He⁺ in an anisotropic trap, m = 2, odd in z: a lower bound from the local energy, built term by term

An electron moves at distance r from a charge 2 fixed at the origin, and at distance ρ from the z axis. A harmonic trap centred on the origin has frequency 0.5 along z and 1.5 across. E is the lowest level with angular momentum 2 about the z axis that is odd in z. In atomic units
  H = −∇²/2 + V, with V = −2/r + 9ρ²/8 + z²/8.
A large variational calculation gives E ≈ 4.19101 (computed). The task is to prove a lower bound without a basis set.

The configurations are 0 ≤ ρ ≤ r, and V = −2/r + r²/8 + ρ². The lowest state is unique and has no nodes beyond those that its symmetry forces, so it is χ times a function of r and ρ, where χ = (x + iy)²z. As ∇²χ = 0, ∇²(χf) = χΔf, where Δf = ∇²f + 2∇χ·∇f/χ. Then
  |∇r|² = 1, |∇ρ|² = 1, ∇r·∇ρ = ρ/r, Δr = 8/r, Δρ = 5/ρ.

The local energy of φ = χ exp(−S) is
  W = Hφ/φ = V + ΔS/2 − |∇S|²/2.
For any state ψ of this form, integration by parts gives ⟨ψ|H − W|ψ⟩ = ∫|∇ψ − ψ∇φ/φ|²/2 ≥ 0, so E ≥ inf W (Barta's inequality). Here S must be finite inside the region. It may have cusps, but no kink across a surface, which would add a delta function to W. W is concave in the coefficients of S, so optimizing them is a convex problem with one constraint for each configuration, and only a few constraints are active. Adding a multiple of f to S changes W at the rate Δf/2 − ∇S·∇f. It can raise the best bound by at most its coefficient times the sum of these rates, weighted by the active constraints' Lagrange multipliers. Limits are for ε → 0⁺. Where W diverges, the constraint is that its leading coefficient is not negative, and the rates are those of that coefficient. The rates use the printed coefficients. Multipliers and optimized values are only computed. The multipliers add up to 1, apart from those where W diverges, and negligible ones are left out. “Proved” means that W ≥ the bound, with its denominators cleared, was verified rigorously for all configurations by Bernstein subdivision. Proved bounds are rounded down, and the gaps and their percentages come from the bounds and E as printed.

Start with S = αr, for which
  W = 2(2α − 1)/r − α²/2 + r²/8 + ρ².
With α = 2, E ≥ 1.1 is proved, which leaves a gap of 3.1 to the computed E.
At the optimum, the active constraint is:
  (1) r = 2.6, ρ = 0 (along the axis): W = −α²/2 + 20α/13 + 197/2600, multiplier 1
Constraint (1) lies on ρ = 0, where
  W = 2(2α − 1)/r − α²/2 + r²/8.

Each new term comes from a scan of simple ones, with constants sized from the variational wave function. Every candidate in turn is added, with all the coefficients roughly optimized, and one is picked by how much of the gap it closes, with a penalty for a long Δf. The other candidates shown are sampled afterwards, favouring those that gain, but leaving out any that beat it or nearly tie. Pairs of the candidates shown are tried too, though some may be skipped. A pair is kept only if it looks clearly better than those tried that include the term picked and have no tiny coefficient. The search also tries dropping a term that it added earlier, or changing any constant in it. These tries are reported only when they are adopted.

Round 1. About 80 candidates are tried for a term βf, including these:
  f = ρ³/(2 + r)², Δf = 21ρ/(2 + r)² − 28ρ³/(r(2 + r)³) + 6ρ³/(2 + r)⁴.
  f = (r² − ρ²)²/r², Δf = −6 + 32ρ²/r² − 26ρ⁴/r⁴.
  f = ρ⁴/(0.5 + r)², Δf = 32ρ²/(0.5 + r)² − 32ρ⁴/(r(0.5 + r)³) + 6ρ⁴/(0.5 + r)⁴.
  f = ln(5 + ρ), Δf = 5/(ρ(5 + ρ)) − 1/(5 + ρ)². It makes εW → β/2 at r = 2 + ε, ρ = ε, so β ≥ 0.
  f = rρ²/(0.5 + r), Δf = 12r/(0.5 + r) + 12ρ²/(r(0.5 + r)) − 14ρ²/(0.5 + r)² + 2rρ²/(0.5 + r)³.
  f = ρ⁴/(1 + r²), Δf = 32ρ²/(1 + r²) − 34ρ⁴/(1 + r²)² + 8r²ρ⁴/(1 + r²)³.
One more from the sample is left out, because its weighted sum of rates is unreliable.
With all the coefficients optimized again:
  f | rate at (1) | best β | bound
  ρ³/(2 + r)² | 0 | no gain (meaning under about 1% of what is left to gain)
  (r² − ρ²)²/r² | −13 | −0.25 | 3.29
  ρ⁴/(0.5 + r)² | 0 | no gain
  ln(5 + ρ) | +∞ | 6.6 | 3.43
  rρ²/(0.5 + r) | 5.0 | 0.58 | 3.93
  ρ⁴/(1 + r²) | 0 | no gain
Keep rρ²/(0.5 + r), so that S = αr + βrρ²/(0.5 + r).
With β = 0.58 and α = 1.17, E ≥ 3.92 is proved, which leaves a gap of 0.27.
At the optimum, the active constraints are:
  (1) r = 1.82, ρ = 1.82 (perpendicular to the axis): multiplier 0.55
  (2) r = 1.85, ρ = 0 (along the axis): multiplier 0.45
Constraint (1) lies on r = ρ, where
  W = 2(2α − 1)/ρ + 9ρ²/8 + 12βρ/(0.5 + ρ) − 7βρ²/(0.5 + ρ)² + βρ³/(0.5 + ρ)³ − (α + 3βρ²/(0.5 + ρ) − βρ³/(0.5 + ρ)²)²/2.

Round 2. About 80 candidates are tried for a term γf, including these:
  f = ln(1 + r²), Δf = 18/(1 + r²) − 4r²/(1 + r²)².
  f = r(r² − ρ²)/(2 + r), Δf = 18r/(2 + r) − 12ρ²/(r(2 + r)) − 14r²/(2 + r)² + 14ρ²/(2 + r)² + 2r³/(2 + r)³ − 2rρ²/(2 + r)³.
  f = ρ⁴/(1 + r²).
  f = ρ²/(r(0.5 + r)), Δf = 12/(r(0.5 + r)) − 10ρ²/(r³(0.5 + r)) − 10ρ²/(r²(0.5 + r)²) + 2ρ²/(r(0.5 + r)³).
  f = ρ²/(0.5 + r), Δf = 12/(0.5 + r) − 12ρ²/(r(0.5 + r)²) + 2ρ²/(0.5 + r)³.
  f = (r² − ρ²)/(0.5 + r)², Δf = 6/(0.5 + r)² − 24r/(0.5 + r)³ + 24ρ²/(r(0.5 + r)³) + 6r²/(0.5 + r)⁴ − 6ρ²/(0.5 + r)⁴.
  f = r² − ρ², Δf = 6.
With all the coefficients optimized again:
  f | rates at (1), (2) | weighted sum | best γ | bound
  ln(1 + r²) | −0.81, 0.71 | −0.13 | −1.4 | 4.045
  r(r² − ρ²)/(2 + r) | 1.4, 0.20 | 0.86 | 0.24 | 4.119
  ρ⁴/(1 + r²) | −6.3, 0 | −3.5 | −0.021 | 3.993
  ρ²/(r(0.5 + r)) | −0.83, 1.4 | 0.17 | 0.038 | 3.932
  ρ²/(0.5 + r) | −2.04, 2.55 | 0.026 | no gain
  (r² − ρ²)/(0.5 + r)² | 0.56, −1.0 | −0.14 | −0.072 | 3.934
  r² − ρ² | 3, −1.3 | 1.1 | 0.099 | 3.986
Keep r(r² − ρ²)/(2 + r), so that S = αr + βrρ²/(0.5 + r) + γr(r² − ρ²)/(2 + r).
With γ = 0.236, β = 0.687 and α = 0.819, E ≥ 4.117 is proved, which leaves a gap of 0.074.
At the optimum, the active constraints are:
  (1) r = 1.56, ρ = 0 (along the axis): multiplier 0.49
  (2) r = 2, ρ = 2 (perpendicular to the axis): multiplier 0.45
  (3) r = 4.5, ρ = 0 (along the axis): multiplier 0.06

Round 3. About 70 candidates are tried for a term δf, including these:
  f = ρ³/(2 + r)².
  f = ln(0.5 + ρ²), Δf = 12/(0.5 + ρ²) − 4ρ²/(0.5 + ρ²)².
  f = ρ³/(0.5 + r), Δf = 21ρ/(0.5 + r) − 14ρ³/(r(0.5 + r)²) + 2ρ³/(0.5 + r)³.
  f = ρ⁴/(1 + r²).
  f = ln(5 + ρ). It makes εW → δ/2 at r = 2 + ε, ρ = ε, so δ ≥ 0.
With all the coefficients optimized again:
  f | rates at (1), (2), (3) | weighted sum | best δ | bound
  ρ³/(2 + r)² | 0, −1.1, 0 | −0.50 | −0.23 | 4.167
  ln(0.5 + ρ²) | 12, −1.9, 12 | 5.7 | 0.017 | 4.150
  ρ³/(0.5 + r) | 0, −7.0, 0 | −3.2 | −0.032 | 4.165
  ρ⁴/(1 + r²) | 0, −8.5, 0 | −3.8 | −0.015 | 4.161
  ln(5 + ρ) | +∞, −0.29, +∞ | +∞ | 0.16 | 4.150
Keep ρ³/(2 + r)², so that S = αr + βrρ²/(0.5 + r) + γr(r² − ρ²)/(2 + r) + δρ³/(2 + r)².
With δ = −0.24, γ = 0.243, β = 0.734 and α = 0.776, E ≥ 4.166 is proved, which leaves a gap of 0.025.
At the optimum, the active constraints are:
  (1) r = 1.94, ρ = 1.33 (at 43° to the axis): multiplier 0.745
  (2) r = 1.24, ρ = 0.55 (at 26° to the axis): multiplier 0.16
  (3) r = 2.3, ρ = 2.3 (perpendicular to the axis): multiplier 0.09
  (4) r = 10, ρ = 1 (at 6° to the axis): multiplier 0.005

Round 4. About 60 candidates are tried for a term ηf, including these:
  f = ln(0.5 + ρ²).
  f = ρ⁴/(r³(0.5 + r)), Δf = 32ρ²/(r³(0.5 + r)) − 36ρ⁴/(r⁵(0.5 + r)) − 10ρ⁴/(r⁴(0.5 + r)²) + 2ρ⁴/(r³(0.5 + r)³).
  f = ln(10 + r²), Δf = 18/(10 + r²) − 4r²/(10 + r²)².
  f = (r² − ρ²)²/(2 + r)³, Δf = 4(20r − 4r² + 24ρ² − 4r³ + 9rρ²)(r² − ρ²)/(r(2 + r)⁵).
  f = ρ³/r², Δf = 21ρ/r² − 22ρ³/r⁴.
  f = ρ³/(2 + r), Δf = 21ρ/(2 + r) − 14ρ³/(r(2 + r)²) + 2ρ³/(2 + r)³.
With all the coefficients optimized again:
  f | rates at (1), (2), (3), (4) | weighted sum | best η | bound
  ln(0.5 + ρ²) | −0.54, 5.2, −2.2, 1.1 | 0.24 | 0.0018 | 4.1671
  ρ⁴/(r³(0.5 + r)) | 0.23, 1.0, −1.1, 0.0011 | 0.23 | 0.039 | 4.1724
  ln(10 + r²) | −0.012, 0.48, −0.56, −0.89 | 0.013 | 0.076 | 4.1673
  (r² − ρ²)²/(2 + r)³ | 0.065, 0.015, 0, −4.6 | 0.028 | 0.028 | 4.1672
  ρ³/r² | 0.31, 2.7, −3.9, 0.069 | 0.31 | 0.014 | 4.1693
  ρ³/(2 + r) | 0.500, 1.45, −7.35, 0.531 | −0.054 | no gain
Keep ρ⁴/(r³(0.5 + r)), so that S = αr + βrρ²/(0.5 + r) + γr(r² − ρ²)/(2 + r) + δρ³/(2 + r)² + ηρ⁴/(r³(0.5 + r)).
With η = 0.04, δ = −0.33, γ = 0.243, β = 0.7438 and α = 0.763, E ≥ 4.1717 is proved, which leaves a gap of 0.019.
At the optimum, the active constraints are:
  (1) r = 1.86, ρ = 1.34 (at 46° to the axis): multiplier 0.843
  (2) r = 1.69, ρ = 1.69 (perpendicular to the axis): multiplier 0.1
  (3) r = 1, ρ = 0.25 (at 14° to the axis): multiplier 0.05
  (4) r = 10, ρ = 3 (at 17° to the axis): multiplier 0.007

Round 5. About 60 candidates are tried for a term ζf, including these:
  f = ρ⁴/(10 + r²), Δf = 32ρ²/(10 + r²) − 34ρ⁴/(10 + r²)² + 8r²ρ⁴/(10 + r²)³.
  f = (r² − ρ²)²/(2 + r)³.
  f = ρ²/(10 + r²), Δf = 12/(10 + r²) − 26ρ²/(10 + r²)² + 8r²ρ²/(10 + r²)³.
  f = (r² − ρ²)²/(0.5 + r)³, Δf = 32(5r − 4r² + 24ρ² − 16r³ + 36rρ²)(r² − ρ²)/(r(1 + 2r)⁵).
  f = r²/(5 + r²), Δf = 50(9 + r²)/(5 + r²)³.
  f = r²/(10 + r²), Δf = 100(18 + r²)/(10 + r²)³.
With all the coefficients optimized again:
  f | rates at (1), (2), (3), (4) | weighted sum | best ζ | bound
  ρ⁴/(10 + r²) | 0.45, −0.96, 0.088, −2.4 | 0.27 | 0.0072 | 4.1739
  (r² − ρ²)²/(2 + r)³ | 0.088, 0, 0.014, −2.9 | 0.055 | 0.085 | 4.1752
  ρ²/(10 + r²) | −0.021, −0.31, 0.52, −0.11 | −0.023 | −0.11 | 4.1737
  (r² − ρ²)²/(0.5 + r)³ | 0.31, 0, −1.2, −2.9 | 0.18 | 0.013 | 4.1735
  r²/(5 + r²) | −0.063, −0.15, 0.87, −0.053 | −0.025 | −0.26 | 4.1761
  r²/(10 + r²) | −0.016, −0.079, 0.54, −0.096 | 0.0049 | no gain
Keep r²/(5 + r²), so that S = αr + βrρ²/(0.5 + r) + γr(r² − ρ²)/(2 + r) + δρ³/(2 + r)² + ηρ⁴/(r³(0.5 + r)) + ζr²/(5 + r²).
With ζ = −0.26, η = 0.04, δ = −0.32, γ = 0.2345, β = 0.734 and α = 0.861, E ≥ 4.1756 is proved, which leaves a gap of 0.015.

So far, S = 0.861r + 0.734rρ²/(0.5 + r) + 0.2345r(r² − ρ²)/(2 + r) − 0.32ρ³/(2 + r)² + 0.04ρ⁴/(r³(0.5 + r)) − 0.26r²/(5 + r²)
gives E ≥ 4.1756. The gap is 0.50% of the first one. Optimized, all the terms give 4.1761, and leaving out one that was added earlier would give:
  without rρ²/(0.5 + r): 2.25
  without r(r² − ρ²)/(2 + r): 4.122
  without ρ³/(2 + r)²: 4.141
  without ρ⁴/(r³(0.5 + r)): 4.168

The search went further. Those steps are left out, as each gained little or was not proved, but they did lead to a better bound. The best one proved is E ≥ 4.1769, which leaves a gap of 0.014, and comes from
  S = 0.8773r + 0.726rρ²/(0.5 + r) + 0.234r(r² − ρ²)/(2 + r) − 0.25ρ³/(2 + r)² + 0.072ρ⁴/(r³(0.5 + r)) − 0.3r²/(5 + r²) − 0.1ρ⁴/(0.5 + r)⁴.